Two qubits with XY exchange, and one mode with transverse coupling

With Pauli matrices X, Y, Z and an untruncated oscillator a, in units of a's quantum,
H = −0.25(X₁X₂ + Y₁Y₂) + a†a + (0.5X₁ + 0.25X₂)(a + a†).
Bound the ground energy E from below, by sums of squares and by constraints on the ground state's moments.

Bounds are rounded outwards (lower ones down, upper ones up). Gaps and percentages come from the printed numbers, unless stated otherwise.

H is real and commutes with X₁X₂ and Y₁Y₂(−1)^(a†a). A Ritz state with up to 10 quanta gives E ≤ −0.9214820, which is S ≈ 0.421 below the uncoupled level at −0.500. Dropping the square A†A with A = 0.5X₁ + 0.25X₂ + a leaves −0.3125 − 0.5X₁X₂ − 0.25Y₁Y₂, so E ≥ −1.0625, a gap of 0.33 S.

Any other squares A†A may be dropped too, if what remains acts on the qubits alone. Letting A combine a, a† and qubit operators of the same symmetry gives −0.9580, closing 74% of that gap. Further terms in A, the best pair first, with the runners-up in brackets:
Y₁Y₂a and Y₁Y₂a†: −0.9289, 95% closed (in their place, the pair with Z₁Z₂a would reach about −0.9289 and that with X₁X₂a −0.9580).

Pruned and rounded, such a certificate is H = R + Σ Qᵢⱼvᵢ†vⱼ, with Q positive semidefinite and given by its lower triangle:
v = (X₁, X₂, iZ₁Y₂, a, a†, Y₁Y₂a, Y₁Y₂a†),
Q = [0.219; 0.034, 0.155; −0.093, −0.051, 0.2; 0.27, 0.241, −0.068, 0.729; 0.031, 0.009, −0.039, 0, 0.02; 0.002, 0.009, −0.16, −0.02, 0, 0.231; 0.031, 0.009, −0.039, 0, 0.02, 0, 0.02].
Expanding reproduces H's terms with oscillators, here up to adjoints:
X₁a: 0.27 + 0.031 + 0.16 + 0.039 = 0.5
X₂a: 0.241 + 0.009 = 0.25
a†a: 0.729 + 0.02 + 0.231 + 0.02 = 1
iY₁Z₂a: 0.009 − 0.009 = 0
iZ₁Y₂a: 0.002 − 0.031 + 0.068 − 0.039 = 0
Y₁Y₂a†a: −2·0.02 + 2·0.02 = 0
What remains is R = −0.614 − 0.318X₁X₂ − 0.104Y₁Y₂ − 0.102Z₁Z₂, whose lowest eigenvalue gives E ≥ −0.934. This short version closes 91% of the first gap.

Allowing every A that is linear in the oscillator is the same as minimizing ⟨H⟩ over moments of degree 2 with all ⟨A†A⟩ ≥ 0, and gives −0.9289. An eigenstate also has ⟨[H, O]⟩ = 0, which that optimum violates. Of the most violated cases, these four gain most, with shares from unrounded bounds:
[H, X₁a] = −0.5 − 0.25X₁X₂ − X₁a + 0.5iZ₁Y₂a has the mean 0.029. Imposed alone, it closes 10% of what is left.
[H, X₂a] = −0.25 − 0.5X₁X₂ − X₂a + 0.5iY₁Z₂a has the mean 0.029. Imposed alone, it closes 10% of what is left.
[H, iY₁Z₂a] = 0.25Y₁Y₂ − 0.5Z₁Z₂ + 0.5X₂a − iY₁Z₂a + 0.5(Y₁Y₂a² + Y₁Y₂a†a) − Z₁Z₂a² − Z₁Z₂a†a has the mean 0.029. Imposed alone, it closes 1.1% of what is left.
[H, iZ₁Y₂a] = 0.5Y₁Y₂ − 0.25Z₁Z₂ + 0.5X₁a − iZ₁Y₂a + Y₁Y₂a² + Y₁Y₂a†a − 0.5(Z₁Z₂a² + Z₁Z₂a†a) has the mean 0.029. Imposed alone, it closes 1.1% of what is left.
A ground state has ⟨O†[H, O]⟩ ≥ 0 as well, since O cannot lower its energy. One case limits the fourth moment:
O = a²: ⟨X₁a†²a + 0.5X₂a†²a + 2a†²a²⟩ ≤ 0.

In the table O runs over the products whose commutator fits the degree, and ⟨Oᵢ†[H, Oⱼ]⟩ is a positive matrix.
constraints | moments | lower bound | gap/S | time
degree 2: squares | 15 | −0.9289 | 0.018 | 10 ms
and [H, O] | 15 | −0.9271 | 0.013 | 20 ms
and O†[H, O] | 15 | −0.9271 | 0.013 | 30 ms
degree 4: squares alone | 35 | −0.9289 | 0.018 | 40 ms
and O†[H, O] for O = a² | 35 | −0.92167 | 4.5e-4 | 30 ms
and [H, O] | 35 | −0.92163 | 3.5e-4 | 30 ms
and O†[H, O] | 35 | −0.921506* | 5.7e-5 | 60 ms
*Proved, but the solver was too inaccurate to tell whether these constraints give more.
Squares of degree 4 alone gain nothing, as their quartic terms cannot cancel. The solver's residuals are bounded with the ground state's ‖aᵏψ‖ ≤ 0.75ᵏ, which follows from taking those powers for O. Maximizing ⟨H⟩ under the last row's constraints gives E ≤ −0.9214778 with no trial state.

With ⟨H⟩ held below the Ritz bound, the sixth row encloses these moments of the equal mixture of ground states:
moment | first row's optimum (uncertified) | proved
⟨X₁X₂⟩ | 1.000 | [0.9996, 1.0000]
⟨Y₁Y₂⟩ | 0.546 | [0.5373, 0.5383]
⟨X₁a⟩ | −0.642 | [−0.6206, −0.6202]
⟨X₂a⟩ | −0.642 | [−0.6206, −0.6202]
⟨a²⟩ | 0.482 | [0.4651, 0.4655]
⟨a†a⟩ | 0.421 | [0.3933, 0.3938]